Classical Heisenberg spins on the triangular lattice, with J₁, J₂, J₃ and J₅

The infinite triangular lattice consists of the integer points (x, y), with metric R² = x² + xy + y². Each site has a classical unit vector S in three dimensions, and H = Σ J Sᵢ·Sⱼ, counting each pair once, with couplings labelled by symmetry class.

class | R² | example | pairs per site
1 | 1 | (0,0) to (1,0) | 3
2 | 3 | (0,0) to (1,1) | 3
3 | 4 | (0,0) to (2,0) | 3
5 | 9 | (0,0) to (3,0) | 3

Bound the ground-state energy per site, E₀, for (J₁, J₂, J₃, J₅) = (6, 3, 1, −2), (6, 1, 1, 1), (−10, −3, 1, 2) and (12, 4, 13, −4).

Decimal bounds are rounded outwards (lower ones down, upper ones up). The field that saturates the spins is rounded up, and gaps come from the printed bounds.

The Luttinger–Tisza method relaxes |S| = 1 on every site to ⟨|S|²⟩ = 1 on average. The energy is then a quadratic form in Fourier modes, so E₀ ≥ min λ(k), where λ is Λ = ½ Σ J e^(ik·r), summed over the separations r. Here k·r = ux + vy.
Λ = J₁(cos u + cos(u−v) + cos v) + J₂(cos(2u−v) + cos(u+v) + cos(u−2v)) + J₃(cos 2u + cos(2u−2v) + cos 2v) + J₅(cos 3u + cos(3u−3v) + cos 3v)

Symmetric points of the zone give:
k₁ = (0°, 0°): 3J₁ + 3J₂ + 3J₃ + 3J₅
k₂ = (180°, 0°): 3J₃ − J₁ − J₂ − J₅
k₃ = (−120°, 120°): (6J₂ + 6J₅ − 3J₁ − 3J₃)/2

For (6, 3, 1, −2), in terms of each class's mean C = ⟨Sᵢ·Sⱼ⟩, the energy per site is E = 18C₁ + 9C₂ + 3C₃ − 6C₅ ≥ −36. A squared sum of the spins a, b, c, … of a cluster is never negative, and averaging it over the cluster's symmetry images constrains these means. Brackets give the classes of its pairs. Elaborate squares can do better than simple ones, but are listed only where they match the best bound from λ.
On the straight row a (0,0), b (1,0), c (3,0) [ab in class 1; bc in 3; ac in 5], L₁ = ⟨|a + b − c|²⟩ = 3 + 2C₁ − 2C₃ − 2C₅ ≥ 0.
On the regular hexagon a (1,0), b (2,0), c (0,1), d (2,1), e (0,2), f (1,2) [ab, ac, bd, ce, df, ef in 1; ad, ae, bc, bf, cf, de in 2; af, be, cd in 3], ⟨|a + b + c + d + e + f|²⟩ = 6 + 12C₁ + 12C₂ + 6C₃, so L₂ = 1 + 2C₁ + 2C₂ + C₃ ≥ 0.
On a (1,−1), b (0,0), c (1,0), d (2,0), e (0,1), f (1,1) [ab, ac, bc, be, cd, ce, cf, df, ef in 1; ad, ae, bf, de in 2; af, bd in 3], ⟨|a + b + c + d + e + f|²⟩ = 6 + 18C₁ + 8C₂ + 4C₃, so L₃ = 3 + 9C₁ + 4C₂ + 2C₃ ≥ 0. So E + 51/4 = (3/4)L₁ + (3/2)L₂ + (3/2)L₃ + (9/2)(1 − C₅) ≥ 0.
In floating point, λ = 24, −4, −15/2 at the symmetric points. A numerical search suggests the line k = (q, 0). Along it, with t = cos q, λ = −16t³ + 10t² + 30t, which is least at t = −0.6092. The least found is −10.9473, at k = (127.5°, 0°). A grid of N steps along each reciprocal period misses at most B(2π/N)²/8, where B sums bounds on Λ's second derivatives in those phases. With B = 148, the grids N = 8, 64, 8192 (refined only where needed, in interval arithmetic) have the least λ = −10.5563, −10.9222, −10.9473, and so prove E₀ ≥ −22.0, −11.11, −10.9474.
Coplanar spins at azimuth k·r on the site at r, with k = (127.5°, 0°), all at polar angle 90° (as whenever none is given), have C = (−0.0725, −0.4921, 0.1608, 0.9493) and E ≤ −10.9473. So −10.9474 ≤ E₀ ≤ −10.9473. Relative to the size of the upper bound, the gaps were 229% (bonds), 16% (squares) and 0.00091% (Luttinger–Tisza, all from the grid and rounding). The lower bound used only ⟨|S|²⟩ = 1, so it holds for every mode. The uniform mode has eigenvalue 24, so at magnetization M, E ≥ −10.9474 + 34.9474M², and a field h ≥ 69.90, which adds −hM, saturates the spins.

For (6, 1, 1, 1), E = 18C₁ + 3C₂ + 3C₃ + 3C₅ ≥ −27.
On the centred triangle a (0,0), b (3,0), c (1,1), d (0,3) [ac, bc, cd in 2; ab, ad, bd in 5], ⟨|a + b − c + d|²⟩ = 4 − 6C₂ + 6C₅, so L₄ = 2 − 3C₂ + 3C₅ ≥ 0.
On the centred hexagon a (1,0), b (2,0), c (0,1), d (1,1), e (2,1), f (0,2), g (1,2) [ab, ac, ad, bd, be, cd, cf, de, df, dg, eg, fg in 1; ae, af, bc, bg, cg, ef in 2; ag, bf, ce in 3], ⟨|a + b + c + 2d + e + f + g|²⟩ = 10 + 36C₁ + 12C₂ + 6C₃, so L₅ = 5 + 18C₁ + 6C₂ + 3C₃ ≥ 0. So E + 7 = L₄ + L₅ ≥ 0.
Here λ = 27, −5, −9/2 at the symmetric points. A numerical search suggests the line k = (2q, q). Along it, with t = cos q, λ = 32t⁶ − 40t⁴ + 16t³ + 26t² − 7, which is least at t = 0. The least found is −7, at k = (180°, 90°).
Coplanar spins with k = (180°, 90°) have C = (−1/3, 1/3, −1/3, −1/3) and E = −7. So E₀ = −7. The gaps were 286% (bonds) and 0 (squares).

For (−10, −3, 1, 2), E = −30C₁ − 9C₂ + 3C₃ + 6C₅ ≥ −48.
On the rhombus a (0,0), b (1,0), c (0,1), d (1,1) [ab, ac, bc, bd, cd in 1; ad in 2], ⟨|b + c − a − d|²⟩ = 4 − 6C₁ + 2C₂, so L₆ = 2 − 3C₁ + C₂ ≥ 0.
On the straight row a (−1,0), b (0,0), c (1,0), d (2,0) [ab, bc, cd in 1; ac, bd in 3; ad in 5], ⟨|b + c − a − d|²⟩ = 4 − 2C₁ − 4C₃ + 2C₅, so L₇ = 2 − C₁ − 2C₃ + C₅ ≥ 0.
On the rectangle a (0,−1), b (−1,0), c (1,0), d (0,1) [ab, cd in 1; ac, bd in 2; ad, bc in 3], ⟨|b + c − a − d|²⟩ = 4 − 4C₁ − 4C₂ + 4C₃, so L₈ = 1 − C₁ − C₂ + C₃ ≥ 0.
On the sites of L₄, L₉ = ⟨|a + b − 2c + d|²⟩ = 7 − 12C₂ + 6C₅ ≥ 0. So E + 61/2 = 6L₆ + 3L₇ + 9L₈ + (1/2)L₉ ≥ 0.
Here λ = −30, 14, 21/2 at the symmetric points. A numerical search suggests the line k = (2q, q). Along it, with t = cos q, λ = 64t⁶ − 88t⁴ − 8t³ + 12t² − 14t + 4, which is least at t = 0.9769. The least found is −30.2028, at k = (24.7°, 12.3°). With B = 164, the grids N = 8, 64, 8192 have the least λ = −30, −30.1998, −30.20278, and so prove E₀ ≥ −42.7, −30.40, −30.2028.
Coplanar spins with k = (24.7°, 12.3°) have C = (0.954075, 0.865406, 0.822596, 0.623391) and E ≤ −30.2027. So −30.2028 ≤ E₀ ≤ −30.2027. The gaps were 59% (bonds), 0.98% (squares) and 0.00033% (Luttinger–Tisza, all from the grid and rounding).

For (12, 4, 13, −4), E = 36C₁ + 12C₂ + 39C₃ − 12C₅ ≥ −99.
On (0,0), (2,0), (0,2) [all pairs in class 3], ⟨|a + b + c|²⟩ = 3 + 6C₃, so L₁₀ = 1 + 2C₃ ≥ 0.
On a (0,0), b (1,0), c (2,0), d (0,1), e (1,1), f (0,2) [ab, ad, bc, bd, be, ce, de, df, ef in 1; ae, bf, cd in 2; ac, af, cf in 3], ⟨|a + b + c + d + e + f|²⟩ = 6 + 18C₁ + 6C₂ + 6C₃, so L₁₁ = 1 + 3C₁ + C₂ + C₃ ≥ 0. So E + 75/2 = (27/2)L₁₀ + 12L₁₁ + 12(1 − C₅) ≥ 0.
Here λ = 75, 27, −75/2 at the symmetric points. The least found is −75/2, at k₃.
Coplanar spins with k = (120°, −120°) have C = (−1/2, 1, −1/2, 1) and E = −75/2. So E₀ = −75/2. The gaps were 164% (bonds) and 0 (squares).